Is there a complete gap above band 2 of a square lattice with plane group p4?

An atom in the infinite continuum has H = −∇² + V with

V = −2.5 cos x cos y + [cos(2x − y) + cos(x + 2y)].

Lengths are in units of a/2π and energies of (2πħ/a)²/2m, for a square of side a. Reciprocal vectors G = (h, j) have integer entries, and |G|² = h² + j². Bound Δ = min E₃(k) − max E₂(k), over the whole Brillouin zone of the primitive cell.

Bounds are rounded outwards (lower ones down, upper ones up), and squared distances are rounded up. Percentages and bounds on Δ come from the printed numbers, unless marked “before rounding” or “by slope”.

Term by term, V ≥ v = −(2.5×1 + 1×2) = −4.5. Treated as separate oscillators (uncertified), the wells give no gap above band 2, to the digits shown.

well at (in units of π) | per primitive cell | V | curvatures κ | quanta √(2κ) | lowest level
(1, 1) | 1 | −4.50 | 7.50, 7.50 | 3.87, 3.87 | −0.63
(0.45, 0.19) | 4 | −1.80 | 3.07, 5.04 | 2.48, 3.17 | 1.03

Symmetry and time reversal leave 1/4 of the zone, a triangle with corners Γ = (0, 0), M = (1/2, 1/2) and M′ = (1/2, −1/2), where |k|² ≤ 1/2. Plane waves up to a cutoff give upper bounds. On the rest H(k) ≥ d(G) = (|G| − |k|max)² − 4.5. If every d exceeds 0.7, subtracting Σ V|G⟩⟨G|V/(d − 0.7) over them (Schur) gives a lower matrix, whose levels below 0.7 are lower bounds at every k. Where a coarse search puts the edges, the two matrices give:

G² up to | waves | least d | E₂ at M | E₃ at M
2 | 9 | (√4 − 0.707)² − 4.5 ≈ −2.8 | ≤ −0.200, no lower bound | ≤ 0.771, no lower bound
5 | 21 | (√8 − 0.707)² − 4.5 ≈ 0.0005 | ≤ −0.267, no lower bound | ≤ 0.503, no lower bound
13 | 45 | (√16 − 0.707)² − 4.5 ≈ 6.3 | [−0.2984, −0.2962] | [0.4625, 0.4709]
29 | 97 | (√32 − 0.707)² − 4.5 ≈ 20.0 | [−0.297243, −0.297234] | [0.467333, 0.467351]

With 97 waves, the symmetry points and corners show that Δ ≤ 0.468 + 0.298 = 0.766:

k | levels for V = 0 | lower bands, roughly | E₂ | E₃
Γ | 0, 1 (×4) | −1.22 | [−0.300, −0.299] | [0.582, 0.583]
X = (1/2, 0) | 1/4 (×2), 5/4 (×4) | −1.21 | [−0.330, −0.329] | [0.625, 0.626]
M | 1/2 (×4) | −1.21 | [−0.298, −0.297] | [0.467, 0.468]

In between, use that H(k) − |k|² is affine in k. Cut the domain into six cells and freeze the two lowest states of each centre. Their top Ritz value is at least E₂ and convex in k, so the corners prove E₂ ≤ −0.220:

corners | top Ritz value there
Γ, (1/4, 0), (1/4, −1/4) | −0.257, −0.298, −0.281
Γ, (1/4, 1/4), (1/4, 0) | −0.257, −0.281, −0.298
(1/4, −1/4), (1/2, 0), M′ | −0.283, −0.266, −0.220
(1/4, 0), (1/4, 1/4), (1/2, 0) | −0.302, −0.276, −0.297
(1/4, 0), (1/2, 0), (1/4, −1/4) | −0.302, −0.296, −0.275
(1/4, 1/4), M, (1/2, 0) | −0.283, −0.220, −0.266

For E₃, cut the domain afresh, and in each cell add to the lower matrix a large multiple of the projector on the centre's two lowest states. That has rank two, so the least eigenvalue μ is still at most E₃. For any point c, μ − |k − c|² is concave in k, so its least value at the corners bounds the whole cell. With rounded entries this gives E₃ ≥ 0.415:

corners | μ there | c | squared distance to c | least difference
Γ, (1/4, 1/4), (1/2, 0) | 0.496, 0.496, 0.574 | (0.17, 0.08) | 0.036, 0.036, 0.116 | 0.458
Γ, (1/2, 0), (1/4, −1/4) | 0.496, 0.562, 0.500 | (0.18, −0.06) | 0.036, 0.106, 0.041 | 0.456
(1/4, −1/4), (1/2, −1/4), M′ | 0.509, 0.514, 0.419 | (0.46, −0.46) | 0.089, 0.046, 0.004 | 0.415
(1/4, −1/4), (1/2, 0), (1/2, −1/4) | 0.473, 0.608, 0.523 | (0.27, −0.25) | 0.001, 0.116, 0.053 | 0.470
(1/4, 1/4), (1/2, 1/4), (1/2, 0) | 0.476, 0.520, 0.622 | (0.29, 0.25) | 0.002, 0.045, 0.107 | 0.474
(1/4, 1/4), M, (1/2, 1/4) | 0.514, 0.419, 0.519 | (0.47, 0.47) | 0.097, 0.002, 0.050 | 0.417

Conversely, E₂ ≥ −0.297243 at M and E₃ ≤ 0.467351 there too, so Δ ≤ 0.764594. The slack is the distance to that, as a share of its size. Now bisect the worst cell repeatedly, each half keeping its parent's bound if that is better. Here the corner values and distances aren't rounded. For comparison, the last column uses only that √(E + 4.5) has slope at most 1 in k, with at least as many cells.

cells | max E₂ ≤ | min E₃ ≥ | Δ ≥ | slack | time | Δ ≥, by slope
1 + 1 | −0.052 | 0.017 | 0.069 | 91% | 8 ms | −3.603
6 + 6 | −0.220 | 0.417 | 0.637 | 17% | 56 ms | −1.383
24 + 24 | −0.2914 | 0.4671 | 0.7585 | 0.80% | 0.2 s | −0.256
100 + 100 | −0.297229 | 0.467333 | 0.764562 | 0.0042% | 0.97 s | 0.310

So 0.764562 ≤ Δ ≤ 0.764594, and the gap is complete. Before rounding, the cutoff's uncertainty in the two levels behind the upper bound makes up 82% of this interval. Discarding the cells whose bounds rule them out puts the maximum within 0.032 of M and the minimum within 0.032 of M, up to symmetry.

The same proof at other depths gives:

V scaled by | max E₂ | min E₃ | Δ
0.25 | [0.653, 0.654] | [0.609, 0.610] | [−0.045, −0.043]
0.5 | [0.273, 0.274] | [0.630, 0.631] | [0.356, 0.358]
0.75 | [−0.047, −0.046] | [0.577, 0.578] | [0.623, 0.625]
1 | [−0.297243, −0.297229] | [0.467333, 0.467351] | [0.764562, 0.764594]

The gap opens between 0.25 and 0.5 times this depth.